Beyond T2 with three-electron density matrices: the nitrosonium ion (NO⁺) at 1.5 Å, (10e, 8o)

The bond is stretched from 1.06 to 1.5 Å. H is the Coulomb Hamiltonian of 10 electrons in the 8 natural orbitals of a ¹A₁ CASSCF/cc-pVDZ solution, with 2 inner orbitals (2 a₁) kept full. This finite model is defined by its integrals in double precision, and its lower bounds say nothing about the continuum.

Orbitals (C2v labels; main atomic weights):
1 (a₁): O 2sσ
2 (a₁): σ on N; N 2s 86%
3 (a₁): σ; O 2p 56%, N 2p 42%
4 (b₁), 5 (b₂): π; O 2p 64%, N 2p 36%
6 (b₁), 7 (b₂): π*; N 2p 63%, O 2p 35%
8 (a₁): σ*; N 2p 52%, O 2p 35%

The determinant Φ with occupations |22222000⟩ lies at −128.5747 hartree. E is H's lowest singlet eigenvalue, in millihartree (mEh) from there, and −E will be called the correlation energy. How much of the gap that the two-electron conditions leave do the four three-electron conditions close, and which of them matter?

Energy bounds are rounded outwards (lower ones down, upper ones up). The gaps and percentages that follow come from the printed numbers, except the last sentence's shares, which are rounded to add up to 100%.

⟨H⟩ is linear in the one- and two-electron density matrices (the moments), so its minimum under conditions that every state obeys is a lower bound, here certified in interval arithmetic. The minimizing moments are called the optimum. With annihilators a, occupations n = a†a and their total N, ⟨B†B⟩ ≥ 0 for any linear combination B of monomials aa (D), a†a† (Q) or a†a (G). For aaa (T1) or a†aa (T2), the three-electron terms cancel in ⟨B†B + BB†⟩ ≥ 0. The moments are spin-invariant, and obey the sum rules ⟨X(N − 10)⟩ = ⟨XS_z⟩ = 0 for X = 1 or a†a.

Full CI (328 ¹A₁ functions) gives a state Ψ with the leading weights |22222000⟩ 0.762, |22202200⟩ 0.049, |22220020⟩ 0.049, |22211110⟩ 0.045, |22112101⟩ 0.019, |22121011⟩ 0.019. Ψ proves E ≤ −344.558 and is numerically exact, so a lower bound's gap to that is its own slack. With two-electron moments alone:
conditions | E ≥ | gap | gap over −E | seconds
DQG | −373.2 | 28.642 | 8.3% | 0.2
DQG+T1 | −368.6 | 24.042 | 7.0% | 0.4
DQG+T1+T2 | −350.66 | 6.102 | 1.8% | 2.3

T1 and T2 each ask only that a sum of two squares be positive. With three-electron moments as further unknowns, each square can be held positive alone: ⟨B†B⟩ ≥ 0 for B of type aaa (D3) and a†a†a† (Q3), which add up to T1, and a†aa (E3) and a†a†a (F3), which add up to T2. The sum rules, now also with X = a†a†aa, tie the 120 electron triples to the 45 pairs. The unknowns grow from 352 to 4,488, and the new conditions are matrices of these sizes, by spatial symmetry.
operators | a₁ | a₂ | b₁ | b₂
D3, Q3, spin 1/2 | 52 | 32 | 42 | 42
D3, Q3, spin 3/2 | 12 | 16 | 14 | 14
E3, F3, spin 1/2 | 160 | 96 | 128 | 128
E3, F3, spin 3/2 | 64 | 48 | 56 | 56

Each line below adds some of them to DQG+T1+T2. An eigenvalue is the least value of a condition's mean square over B with coefficients of norm 1, and the last column has those below −10⁻⁵ of the conditions left out, at the optimum found. That optimum is uncertified. Its three-electron moments do not enter ⟨H⟩ and need not be unique, so one violated inequality can sometimes be mended at no cost, even where the whole condition cannot.
added | E ≥ | gap over −E | share of the DQG+T1+T2 gap closed | seconds | eigenvalues
D3 and Q3 | −350.65 | 1.8% | 0.2% | 54 | E3 −0.030, F3 −0.028
E3 | −347.95 | 0.98% | 44% | 57 | Q3 −0.0024, F3 −0.0049
F3 | −346.202 | 0.48% | 73% | 69 | D3 −0.00020, Q3 −0.00018, E3 −0.0013
E3 and F3 | −345.888 | 0.39% | 78% | 75 | Q3 −0.00013
all four | −345.857 | 0.38% | 79% | 76 | –

With D3 and Q3, the optimum violates E3, for example on orbitals 2 [σ on N], 6 [π*] and 8 [σ*]. For B = a†₂↓a₈↓a₆↑, B†B = (1−n₂↓)n₆↑n₈↓ = n₆↑n₈↓ − n₂↓n₆↑n₈↓ has the mean 0.0006 in Ψ, but −0.0003 in that optimum. T2 lets this pass, because the optimum's ⟨BB†⟩ is about 0.85, which makes up for it. Imposing this inequality alone gains next to nothing.

With E3, the optimum violates F3, for example on orbitals 2 [σ on N], 3 [σ] and 4 [π]. Take B₁ = a†₂↑a†₄↑a₃↓ and B₂ = a†₂↑a†₃↑a₄↓.
rounded mean of | Ψ | optimum
B₁†B₁ = (1−n₂↑)n₃↓(1−n₄↑) = n₃↓ − n₂↑n₃↓ − n₃↓n₄↑ + n₂↑n₃↓n₄↑ | 0.0006 | 0.0004
B₂†B₂ = (1−n₂↑)(1−n₃↑)n₄↓ | 0.0004 | −0.0001
B₁†B₂ = −(1−n₂↑)a†₃↑a†₃↓a₄↓a₄↑ | −0.0002 | 0.0009
The last column's −0.0001 for B₂ is already impossible, and the cross term makes it worse. For B = B₁ − B₂, ⟨B†B⟩ = 0.0004 − 0.0001 − 2×0.0009 = −0.0015, against 0.0014 in Ψ. T2 lets this pass, because the optimum's ⟨BB†⟩ is about 0.13, which makes up for it. Imposing this 2×2 block alone gains next to nothing.

The optima can be compared with Ψ. In this selection, n with no arrow counts both spins, and S is an orbital's spin.
rounded mean of | Ψ | all four | DQG+T1+T2 | DQG
n₁ | 1.996 | 1.996 | 1.996 | 1.994
n₂ | 1.981 | 1.981 | 1.980 | 1.969
n₃ | 1.907 | 1.903 | 1.901 | 1.888
n₄, n₅ | 1.788 | 1.786 | 1.778 | 1.775
n₆, n₇ | 0.221 | 0.223 | 0.231 | 0.246
n₈ | 0.097 | 0.102 | 0.104 | 0.109
a†₆↑a†₆↓a₄↓a₄↑ | −0.229 | −0.229 | −0.231 | −0.242
a†₈↑a†₈↓a₃↓a₃↑ | −0.124 | −0.129 | −0.136 | −0.153
a†₆↑a†₆↓a₂↓a₂↑ | −0.052 | −0.053 | −0.053 | −0.066
S₄·S₅ | −0.032 | −0.032 | −0.035 | −0.045
S₃·S₈ | −0.030 | −0.029 | −0.025 | −0.034

So −345.857 ≤ E ≤ −344.558. The three-electron conditions divide the gap by about 6.102/1.299 = 4.7, for 33 times the run time. What is left is the sum of the certificate's squares in Ψ. In the one found, before rounding, F3 holds 70%, E3 holds 24% and Q3 holds 6%.